Boundary terms in a cluster bound for the ionic Hubbard model on a chain with four-rings and four sites per cell at n = 1

Spin-½ electrons move on an infinite one-dimensional lattice with sites A, B, C and D in each cell. Each cell's bonds, with the far end's cell offset in brackets, are of three types:
  α: A–C, A–C(1)
  β: B–D, B–D(1)
  γ: C–D, C–D(1)
Coordination numbers are 2 for A and B, and 4 for C and D.

  H = −Σ_bonds t T_ij + Σ_sites [(U/2) q_i² + ε q_i],

with T_ij = Σ_σ (c†_iσ c_jσ + h.c.) and q_i = n_i − 1. Here t = 1 and U = 1; ε = −1 on A and D; ε = 1 on B and C. There is n = 1 electron per site, and e is the ground-state energy per site.

Take the cluster A0 B0 C0 D0 C1 D1, with sites numbered 1 to 6 in that order. Sites are named by position, so B1 is site B of cell 1. Which equalities between the means of equivalent operators raise its lower bound on e most, starting from equal weights?

Bounds are rounded outwards (lower ones down, upper ones up). Gaps and percentages come from the printed numbers.

Averaging a ground state over the lattice's symmetries keeps its energy and gives equivalent terms equal means. So if a cluster operator h has the same total coefficient, for each type of term, as one cell of H − μ Σ q_i, then 4e = ⟨h⟩, which is at least the lowest level λ of h over all sectors of particle number and Sᶻ. Each bound has its own best μ, and a cluster's means refer to a mixture of the lowest states of h with the right density. The cluster has the bonds α 13 15, β 24 26, γ 34 36 56. Equal weights give
  h = −(T_13 + T_15 + T_24 + T_26) − (2/3)(T_34 + T_36 + T_56) + 0.5(q_1² + q_2²) + 0.25(q_3² + q_4² + q_5² + q_6²) − q_1 + q_2 + 0.5(q_3 + q_5) − 0.5(q_4 + q_6) − μ[(q_1 + q_2) + 0.5(q_3 + q_4 + q_5 + q_6)],
and e ≥ −1.7281 at μ ≈ 0.00. The largest sector has 400 states. Some of the means that should agree are (uncertified)
  q_3² 0.626, q_5² 0.604;
  q_3 −0.536, q_5 −0.499;
  q_4² 0.604, q_6² 0.626;
  q_4 0.499, q_6 0.536;
  T_13 1.208, T_15 1.128;
  T_24 1.128, T_26 1.208;
  T_34 1.017, T_36 0.184, T_56 1.017.

Upper bounds come from trial states. Uncorrelated sites, filled at random so as to minimize just the on-site terms, have energy −0.5. A Hartree–Fock state with no appreciable local spins and about equal densities on equivalent sites gives e ≤ −1.4959. Matrix-product states of bond dimension 16, 40 and 100 give e ≤ −1.4843, −1.4981 and −1.5008. A gap is the distance from a lower bound to −1.5008, relative to the energy −0.5 + 1.5008 = 1.0008 gained over the uncorrelated sites.

If operators F and G are equivalent in the lattice, a multiple of F − G may be added to h, and the best one forces ⟨F⟩ = ⟨G⟩. We write X_ij = Σ_σ (c†_iσ c_jσ + h.c.)(n_i,−σ − ½) and Y_ij = Σ_σ (c†_iσ c_jσ + h.c.)(n_i,−σ − n_j,−σ)². For the five types of operator whose means disagree most, among simple ones on up to three orbitals, imposing just the most violated relation gives
  T_34 − T_36, with mean 0.833: e ≥ −1.7067;
  Y_34 − Y_36, with mean 0.670: e ≥ −1.7078;
  q_6² T_34 − q_4² T_36, with mean 0.483: e ≥ −1.7112;
  q_3² T_56 − q_5² T_36, with mean 0.483: e ≥ −1.7112;
  q_2² T_34 − q_2² T_36, with mean 0.478: e ≥ −1.7090.
Each step below makes such trials and keeps the best, reoptimizing all coefficients. An arrow is a translation, and ~ another symmetry.
step | F | G | their sites | ⟨F⟩, ⟨G⟩ before | both after | lower bound | its rise as a share of the starting gap
1 | T_34 | T_36 | C0 D0 ~ C0 D1 | 1.017, 0.184 | 0.619 | −1.7067 | 9.4%
2 | T_56 | T_34 | C1 D1 → C0 D0 | 0.809, 0.619 | 0.677 | −1.7042 | 1.1%
3 | Y_15 | Y_13 | A0 C1 ~ A0 C0 | 0.995, 0.865 | 0.931 | −1.7033 | 0.4%
4 | q_3 | q_5 | C0 → C1 | −0.554, −0.620 | −0.573 | −1.6999 | 1.5%
5 | Y_24 | Y_26 | B0 D0 ~ B0 D1 | 0.960, 0.909 | 0.935 | −1.6998 | 0.04%
6 | T_15 | T_13 | A0 C1 ~ A0 C0 | 1.164, 1.149 | 1.157 | −1.6995 | 0.1%
7 | q_3² | q_5² | C0 → C1 | 0.652, 0.642 | 0.649 | −1.6992 | 0.1%
8 | X_65 | X_63 | D1 C1 ~ D1 C0 | 0.199, 0.190 | 0.194 | −1.6992 | 0%
9 | q_6² T_24 | q_4² T_26 | D1 B0 D0 ~ D0 B0 D1 | 0.852, 0.844 | 0.849 | −1.6992 | 0%

At step 4 the largest mismatch, 0.118 between Y_24 and Y_26, would have gained 0.0006, against 0.0034 for the one kept. Steps 3, 5, 8 and 9 bring in operators that h did not contain. Rounded to three decimals, the final certificate, at μ = 0.095, adds to h
  0.32(T_34 − T_36) + 0.325(T_56 − T_34) − 0.024(Y_15 − Y_13) + 0.608(q_3 − q_5) − 0.022(Y_24 − Y_26) + 0.286(T_15 − T_13) + 0.157(q_3² − q_5²) + 0.044(X_65 − X_63) + 0.04(q_6² T_24 − q_4² T_26).
With 0, 1, 2, … electrons the lowest levels are about 2.38, −0.30, −2.77, −4.33, −5.71, −6.36, −6.796, −6.756, −6.61, −5.40, −3.86, −1.23, 1.62. The proved minimum gives e ≥ −6.7965/4 ≥ −1.6992.

Optimizing the weights of H's terms imposes 8 relations and gives −1.6992. Whole families, with S_i the spin at i, P_ij = c†_i↑ c†_i↓ c_j↓ c_j↑ + h.c., S_ij = ½ c†_i σ c_j + h.c. (σ being the Pauli matrices) and R_kij = c†_k↑ c†_k↓ (c_i↓ c_j↑ + c_j↓ c_i↑) + h.c., add to that:
family | more relations | lower bound | share of that gap closed
+ X_ij | 10 | −1.6991 | 0.1%
+ the families on up to two orbitals together | 40 | −1.6990 | 0.1%
+ the families on up to three orbitals together | 102 | −1.6988 | 0.2%
The single family's largest mismatch at the optimized weights is X_65 0.199 against X_63 0.192.
The families q_i q_j², q_k S_i·S_j, S_k·S_ij, Y_ij, q_k T_ij, R_kij, q_k² S_i·S_j, S_i·S_j, P_ij, q_i² q_j², q_k² T_ij, q_k q_i q_j and q_i q_j, with 92 relations in all, gain next to nothing alone and have no row. The last row took 3 s from a warm start, and the nine chosen relations reach 99% of its gain over their starting point.

The gap 0.1980 of the best bound splits among the terms of H by the difference of their uncertified means:
term | coefficient per site | mean in the bound | in the best trial state | part of the gap
q_i² on A | 0.125 | 0.5819 | 0.6624 | 0.010
q_i on A | −0.25 | 0.4654 | 0.6022 | −0.034
q_i² on B | 0.125 | 0.5819 | 0.6624 | 0.010
q_i on B | 0.25 | −0.4654 | −0.6022 | −0.034
q_i² on C | 0.125 | 0.6500 | 0.5954 | −0.007
q_i on C | 0.25 | −0.5729 | −0.4831 | 0.022
q_i² on D | 0.125 | 0.6500 | 0.5954 | −0.007
q_i on D | −0.25 | 0.5729 | 0.4831 | 0.022
T_ij on α bonds | −0.5 | 1.1589 | 0.9799 | 0.090
T_ij on β bonds | −0.5 | 1.1589 | 0.9799 | 0.090
T_ij on γ bonds | −0.5 | 0.6573 | 0.5857 | 0.036

Result: −1.6988 ≤ e ≤ −1.5008, a gap of 20%. The lower bound comes from adding the families on up to three orbitals together, by a separate certificate that is not shown.